Ground-state phase diagram of the Ising model on the breathing kagome lattice

The infinite breathing kagome lattice has sites (0,0), (2,0), (0,2), repeated with periods (5,0) and (0,5), with metric R² = x² + xy + y². Each site has a spin σ = ±1, and H = Σ J σᵢσⱼ, counting each pair once, with couplings labelled by symmetry class.

class | R² | example | pairs per site
1 | 4 | (0,0) to (2,0) | 1
2 | 9 | (−3,0) to (0,0) | 1
5 | 39 | (0,0) to (5,2) | 2

Bound the ground-state energy per site, E₀, for all real J₁, J₂ and J₅.

With spatial averages C = ⟨σᵢσⱼ⟩, the energy per site is E = J₁C₁ + J₂C₂ + 2J₅C₅. An inequality that holds in every state of a small cluster can be averaged over all the cluster's symmetry images. That makes it a linear constraint on these moments in any configuration, periodic or not. Below, a, b, c, … are the values on a cluster's sites, in order, and brackets give the classes of their pairs.

On the equilateral triangle a (2,−5), b (−5,0), c (0,2) [all pairs in class 5], ⟨(a+b+c)²⟩ = 3 + 6C₅ ≥ 1, as the sum is odd, so L₁ = 1 + 3C₅ ≥ 0.
On the triangle a (0,0), b (5,2), c (2,5) [bc in class 2; ab, ac in 5], (b+c−a)² ≥ 1 gives L₂ = 1 + C₂ − 2C₅ ≥ 0.
On (0,−3), (−3,0), (0,0) [all pairs in class 2], (a+b+c)² ≥ 1 gives L₃ = 1 + 3C₂ ≥ 0.
On (0,0), (2,0), (0,2) [all pairs in class 1], (a+b+c)² ≥ 1 gives L₄ = 1 + 3C₁ ≥ 0.
On a (0,2), b (0,0), c (−3,0), d (−5,0) [ab, cd in 1; bc in 2; da in 5], one of a = b, b = c, c = d, d ≠ a must fail. Their failure rates obey 2(1 − C₁)/2 + (1 − C₂)/2 + (1 + C₅)/2 ≥ 1, or L₅ = 2 − 2C₁ − C₂ + C₅ ≥ 0.
On a (−3,0), b (−5,0), c (0,2), d (0,0) [ab, cd in 1; da in 2; bc in 5], one of a = b, b = c, c = d, d ≠ a must fail. Their failure rates obey 2(1 − C₁)/2 + (1 − C₅)/2 + (1 + C₂)/2 ≥ 1, or L₆ = 2 − 2C₁ + C₂ − C₅ ≥ 0.

These, with the obvious 1 − C₂ ≥ 0, enclose a polytope with 8 vertices. As E is linear, its least value at a vertex bounds E₀ from below.

vertex | k with Lₖ = 0 | C₁ | C₂ | C₅ | E
I | 2, 5, 6 | 1 | 1 | 1 | J₁ + J₂ + 2J₅
II | 1, 3, 4 | −1/3 | −1/3 | −1/3 | (−J₁ − J₂ − 2J₅)/3
III | 1, 3, 5, 6 | 1 | −1/3 | −1/3 | (3J₁ − J₂ − 2J₅)/3
IV | 1, 4 | −1/3 | 1 | −1/3 | (3J₂ − J₁ − 2J₅)/3
V | 2, 3, 4 | −1/3 | −1/3 | 1/3 | (2J₅ − J₁ − J₂)/3
VI | 2, 4 | −1/3 | 1 | 1 | (3J₂ + 6J₅ − J₁)/3
VII | 1, 5 | 1/3 | 1 | −1/3 | (J₁ + 3J₂ − 2J₅)/3
VIII | 2, 3, 6 | 2/3 | −1/3 | 1/3 | (2J₁ − J₂ + 2J₅)/3

Periodic structures realize these:
I: σ = +1 everywhere.
II: σ = +1 only where y ≡ 2 mod 5 (3-site cell).
III: σ = −1 only where y ≡ 0 mod 2 (6-site cell).
IV: σ = −1 only where y ≡ 0, 7 mod 10 (6-site cell).
V: σ = −1 only where 2x + y ≡ 0, 2, 9 mod 10 (6-site cell).
VI: σ = +1 only where x − y ≡ 0 mod 3 (9-site cell).
VII: σ = −1 only where y ≡ 0, 2, 5, 17 mod 20 (12-site cell).
VIII: σ = −1 only where 3x − y ≡ 0, 1, 5, 6, 18, 20, 23, 25, 26, 31, 33, 38 mod 40 (24-site cell).

As all 8 are realized, the bound is always exact. A realized vertex is a ground state wherever no adjacent vertex (in brackets) is lower, for example:
II: J₁ ≥ 0 (III), J₂ ≥ 0 (IV), J₅ ≥ 0 (V).
III: J₂ + 2J₅ ≥ 0 (I), J₁ ≤ 0 (II), 2J₂ ≥ J₁ (VII), 4J₅ ≥ J₁ (VIII).
IV: J₂ ≤ 0 (II), J₅ ≥ 0 (VI), J₁ ≥ 0 (VII).
V: J₅ ≤ 0 (II), J₂ + J₅ ≥ 0 (VI), J₁ ≥ 0 (VIII).
VI: J₁ ≥ 0 (I), J₅ ≤ 0 (IV), J₂ + J₅ ≤ 0 (V).
VII: J₁ + 4J₅ ≥ 0 (I), J₁ ≥ 2J₂ (III), J₁ ≤ 0 (IV).
VIII: J₁ + 4J₂ + 4J₅ ≥ 0 (I), J₁ ≥ 4J₅ (III), J₁ ≤ 0 (V).

The last table starts from the box in which each moment has its own range, and admits the Lₖ by cluster size. It counts the region's vertices and those that a structure realizes. The searches whose results were kept took 0.5 s.

inequalities | vertices | realized | relative volume
none | 8 | 1 | 5.23
up to 3 sites | 8 | 6 | 1.16
up to 4 sites | 8 | 8 | 1.00